Three different atoms in a one-dimensional trap

Atoms A, B and C of masses 4, 2 and 1 move on a continuous line, each in a harmonic trap with ħ = ω = 1. Pairs repel by gδ(x − x′), with g(AB) = 1, g(AC) = 3 and g(BC) = 3. E is the lowest level of odd parity of the internal motion, without the centre of mass's ½.

Bounds are rounded outwards (lower ones down, upper ones up). Gaps come from the printed numbers.

In mass-scaled coordinates this is a plane oscillator, where a pair of reduced mass μ makes a δ line of strength γ = g√μ: 1√(4/3) = 1.1547 for AB, 3√(4/5) = 2.6833 for AC and 3√(2/3) = 2.4495 for BC. Each ordering fills a wedge of angle φ, with cos²φ = (4/3) × (4/5)/4² = 1/15 (75.037°) for BAC, cos²φ = (4/3) × (2/3)/2² = 2/9 (61.874°) for ABC and cos²φ = (4/5) × (2/3)/1² = 8/15 (43.089°) for ACB. Free levels are 2, 2, 4, 4, 4, 4, 6, 6, …, and hard cores on all three pairs give 1 + 180°/75.037° in BAC, so 2 ≤ E ≤ 3.399.

In the free states with (1, 0) and (0, 1) quanta along and across AB, √π V = 1.1547 × [[1, 0], [0, 0]] + 2.6833 × [[1/15, 0.2494], [0.2494, 14/15]] + 2.4495 × [[2/9, −0.4157], [−0.4157, 7/9]] ≈ [[1.878, −0.349], [−0.349, 4.410]], with eigenvalues 1.831 and 4.457, so first order estimates 2 + 1.831/√π = 3.033.

Weinstein weakens each line by letting it act on only n Hermite modes. With G their free resolvent, each negative eigenvalue of 1/γ + G(ε) is a level lifted above ε. Take ε = 2.65 and the mode x exp(−x²/2), which leaves 1.15 for the motion across. On one line G = Γ(−0.325)/2Γ(0.175) = −0.38978. Between lines whose directions differ by θ, √π G = Σⱼ C(2j, j) 4⁻ʲ cos²ʲ⁻¹θ (cos²θ − 2j sin²θ)/(2j + 2 − ε):
AB and AC, θ = 75.037°: √(1/15) × [−1/0.65 − (9/10)/1.35 − (11/120)/3.35 − (83/10800)/5.35 − 0.000600/7.35 + …], so the whole series gives G = −0.32544
AB and BC, θ = 61.874°: √(2/9) × [−1/0.65 − (2/3)/1.35 − (13/54)/3.35 − (50/729)/5.35 − (35/1944)/7.35 + …], so G = −0.56385
AC and BC, θ = 180° − 43.089°: −√(8/15) × [−1/0.65 − (1/5)/1.35 − (4/15)/3.35 − (136/675)/5.35 − (448/3375)/7.35 + …], so G = 0.75790.
On AB, AC and BC, 1/γ + G = [[0.86603 − 0.38978, −0.32544, −0.56385], [−0.32544, 0.37268 − 0.38978, 0.75790], [−0.56385, 0.75790, 0.40825 − 0.38978]], with eigenvalues −0.783, −0.0080 and 1.27. Of two free levels under 2.65, none can stay, so E ≥ 2.65. At 2.7, [[0.548, −0.313, −0.540], [−0.313, 0.055, 0.716], [−0.540, 0.716, 0.090]] lifts one of two, too few.

Rayleigh–Ritz with polynomials in each wedge's polar coordinates gives upper bounds. Gaps are relative to the shift from 2, about 0.658.
n | trial functions | lower | upper | gap | time
1 | 6 | 2.65 | 2.77 | 18% | 0.13 s
2 | 18 | 2.6576 | 2.6594 | 0.27% | 0.14 s
4 | 60 | 2.658048 | 2.658117 | 0.010% | 0.18 s
8 | 126 | 2.658102 | 2.658114 | 0.0018% | 0.27 s
16 | 270 | 2.6581114 | 2.6581134 | 0.00030% | 0.50 s
32 | 432 | 2.65811295 | 2.65811332 | 5.6×10⁻⁵% | 1.2 s
So 2.65811295 ≤ E ≤ 2.65811332. Eight modes give 2.172 without AB (whose trial ⟨V⟩ is 0.306), 2.250 without AC (whose trial ⟨V⟩ is 0.072) and 2.352 without BC (whose trial ⟨V⟩ is 0.028).

The same methods enclose the other low levels of this symmetry.
level | free | bounds (lower at n = 8) | all cores hard
second | 2 | [3.238474, 3.238526] | 1 + 180°/61.874° ≈ 3.909 in ABC
third | 4 | [4.389635, 4.389644] | 1 + 180°/43.089° ≈ 5.177 in ACB
fourth | 4 | [4.587421, 4.587454] | 3 + 180°/75.037° ≈ 5.399 in BAC
fifth | 4 | [4.967030, 4.967033] | 1 + 360°/75.037° ≈ 5.798 in BAC
sixth | 4 | [5.16386, 5.16407] | 3 + 180°/61.874° ≈ 5.909 in ABC

Scaling all couplings:
g(AB), g(AC), g(BC) | lower at n = 16 | upper
0.1, 0.3, 0.3 | 2.0978925 | 2.0978926
0.5, 1.5, 1.5 | 2.4041737 | 2.4041743
2, 6, 6 | 2.9390468 | 2.9390514
10, 30, 30 | 3.3054119 | 3.3054210